Three proposed lower bounds for masses 5, 1 and 4 and charges −1, −1 and 2

In the 3D continuum (ħ = 1), three particles with masses 5, 1 and 4 and charges −1, −1 and 2 have
H = p₁²/10 + p₂²/2 + p₃²/8 + 1/r₁₂ − 2/r₁₃ − 2/r₂₃.
E is the bottom of the spectrum at zero total momentum.
Test these claims.
(a) Particle 1 has at least −40/9, and screens particle 2's attraction from 2 to 1, so E ≥ −40/9 − 0.8·1²/2.
(b) With reduced masses 20/9 and 0.8, the cross term p₁·p₂ vanishes for s orbitals and the repulsion is positive, so E ≥ −40/9 − 1.6.
(c) p₃² = (p₁ + p₂)² ≤ 2p₁² + 2p₂² decouples the particles, with masses 10/7 and 2/3. Dropping the repulsion, E ≥ −(10/7)·2²/2 − (2/3)·2²/2.

Final and intermediate bounds are rounded outwards (lower ones down, upper ones up) unless marked otherwise, with their coefficients rounded in the safe direction and the masses around a fixed centre up. The gap comes from the printed bounds.

1. A trial state. Any state's mean energy bounds E from above. Put r₁₂ = x + y, r₁₃ = x + z, r₂₃ = y + z, with volume r₁₂r₁₃r₂₃ dx dy dz. For the weight exp(−αx − βy − γz), let Π = αβγ. In units of 1/Π³, the overlap (the integral of 1) is 2(α + β + γ)(αβ + αγ + βγ) − 4Π, and the integral of 1/r₁₂ is 2α²β² + (α + β + γ)Π. By parts, ψ = e^(−F) has ⟨p²⟩ = ⟨∇²F⟩/2. Take ψ = exp(−r₁₂/2 − 7r₁₃ − r₂₃).
ψ² has (α, β, γ) = (15, 3, 16), Π = 720 and overlap 2·34·333 − 4·720 = 19764. 1/r₁₂ gives 2·45² + 24480 = 28530, 1/r₁₃ gives 2·240² + 24480 = 139680 and 1/r₂₃ gives 2·48² + 24480 = 29088.
Then p₁² gives (1/2)·28530 + 7·139680 = 992025, p₂² gives (1/2)·28530 + 29088 = 43353 and p₃² gives 7·139680 + 29088 = 1006848. The kinetic energy is 0.1·992025 + (1/2)·43353 + (1/8)·1006848 = 246735 and the net attraction is −28530 + 2·139680 + 2·29088 = 309006.
Multiplying the exponents by λ gives ⟨H⟩ ≤ 12.485λ² − 15.634λ. At λ ≈ 0.6261, E ≤ −15.634²/(4·12.485) ≤ −4.894.

2. A bound that holds. Since p₃² = (p₁ + p₂)² = 0.58p₁² − 29p₂²/21 + (50/21)(0.42p₁ + p₂)², the kinetic energy is at least that of masses 2.90 and 1.53 around a fixed centre. Without 1/r₁₂ the ground state is exp(−5.8r₁₃ − 3.06r₂₃), at −5.8 − 3.06 = −8.86, and the next level is 2.295 higher. The bare ground state has ⟨r₁₂⟩ = 3/11.6 + 3/6.12 − (3·5.8² + 7·5.8·3.06 + 3·3.06²)/(2·8.86³) ≤ 0.5668, so by Cauchy–Schwarz 1/r₁₂ is at least 1/0.5668 times its projector. That lifts this one state and leaves the next level where it is.
E ≥ −8.86 + min(1/0.5668, 2.295) ≥ −7.096.

3. The claims.
(a) comes to −4.845 (rounded down), and is false: the trial state lies at least 0.049 below it. By Newton's theorem 1/r₂₃ is the most that a spherical cloud can repel, so this is an upper bound.
(b) comes to about −6.044, which the bounds here don't decide. The argument fails. The term (1/4)p₁·p₂ takes both signs, and a correlated state can make it negative.
(c) comes to −4.191 (rounded down), and is false: the trial state lies at least 0.703 below it. That raises the kinetic energy, where a lower bound has to lower it.

Result: −7.096 ≤ E ≤ −4.894. The gap is 45.0% of the trial state's total binding, 4.894.